Lowest level of a hexomino with hard, attractive and free walls

A · · ·
B C D E
F · · ·

In the union of these 6 unit squares, a particle has the energy ∫|∇ψ|² + ∮αψ², so that ∂ψ/∂n + αψ = 0 on the boundary. Here α = 0 (free, or Neumann) along the left of ABF and the bottom of CDE; α = −1 along the right of F and the top of A; and α = ∞ (hard, ψ = 0) on every other wall. Bound the lowest eigenvalue λ, in the continuum, and decide its sign. Where is the coarse lower bound's slack?

Bounds are rounded outwards (lower ones down, upper ones up). Gaps come from the printed numbers.

Along a straight run of squares, the energy per unit probability is at least the lowest level of an interval with the same length and end coefficients.

direction | runs | length | α at the ends | level ≥
along x | A | 1 | 0, ∞ | 2.467
along x | BCDE | 4 | 0, ∞ | 0.154
along x | F | 1 | −1, 0 | −1.440
along y | ABF | 3 | −1, ∞ | −0.990
along y | C, D, E | 1 | 0, ∞ | 2.467

No square's two runs are cheaper than F's, so slicing gives λ ≥ −2.43.

From above, try a piecewise bilinear ψ with these corner values:

19  0  ·  ·  ·
10  0  0  0  0
 7  7  2  1  0
 0  0  ·  ·  ·

Summed over A to F, ∫|∇ψ|² = (1464 + 274 + 184 + 16 + 4 + 294)/6 = 1118/3 and ∫ψ² = (2604 + 1408 + 268 + 28 + 4 + 588)/36 = 1225/9. The integral of ψ² is 410/3 where α = −1. So λ ≤ 2124/1225 ≤ 1.734.

Hersch's method gives each shared edge its own number p, and adds p∫ψ² over that edge to the energy on one side and −p∫ψ² on the other, which changes nothing in total. Each square then separates into intervals with these Robin coefficients at their ends (α at walls), and λ is at least the lowest square's level. The table gives each interval's two coefficients and its ground state, with rounded constants and coordinates measured within the square, and adds up the exact levels, each rounded down.

square | x ends: ground state | y ends: ground state | level ≥
A | (0, ∞): cos(πx/2) | (−0.1, −1): cosh(1.23y − 0.082) | 2.467 − 1.503 = 0.964
B | (0, 1.2): cos(0.918x) | (0, 0.1): cos(0.311y) | 0.842 + 0.096 = 0.938
C | (−1.2, 1.2): exp(−1.2x) | (0, ∞): cos(πy/2) | −1.440 + 2.467 = 1.027
D | (−1.2, 1.4): sinh(1.18(1−x) + 1.2) | (0, ∞): cos(πy/2) | −1.395 + 2.467 = 1.072
E | (−1.4, ∞): sinh(1.14(1−x)) | (0, ∞): cos(πy/2) | −1.301 + 2.467 = 1.166
F | (0, −1): cosh(1.20x) | (∞, 0): sin(πy/2) | −1.440 + 2.467 = 1.027

Hence λ ≥ 0.938, set by B. Subdividing tightens this. Each row below uses the optimal p on its grid for the lower bound, and Rayleigh–Ritz with piecewise biquadratic functions for the upper one. The best trial state's kinetic energy is 2.42. Graded parts grow as 1:3:5:… from both ends.

parts per side | numbers p | functions | lower | upper | gap/kinetic energy | time
1 | 5 | 25 | 0.971 | 1.172 | 8.3% | 7 ms
2 equal | 34 | 99 | 1.053 | 1.142 | 3.7% | 10 ms
4 graded | 164 | 391 | 1.103 | 1.133 | 1.2% | 30 ms
8 graded | 712 | 1551 | 1.1220 | 1.1309 | 0.37% | 80 ms
16 graded | 2960 | 6175 | 1.1281 | 1.1306 | 0.10% | 0.3 s

The attraction is too weak to pull λ below zero, which the printed certificate is the first to prove.

With undivided squares, the best p makes all 6 levels equal, and their Lagrange multipliers act as probabilities. On the best trial state the 6 inequalities have a total slack of 1.1306 − 0.971 ≈ 0.16. The shares, uncertified, are:

square | multiplier | trial probability | slack
A | 46.2% | 51.9% | 10.3%
B | 31.8% | 28.6% | 63.7%
F | 15.9% | 14.2% | 19.5%
C | 5.6% | 4.8% | 6.5%
the other two together | 0.5% | 0.5% | <0.1%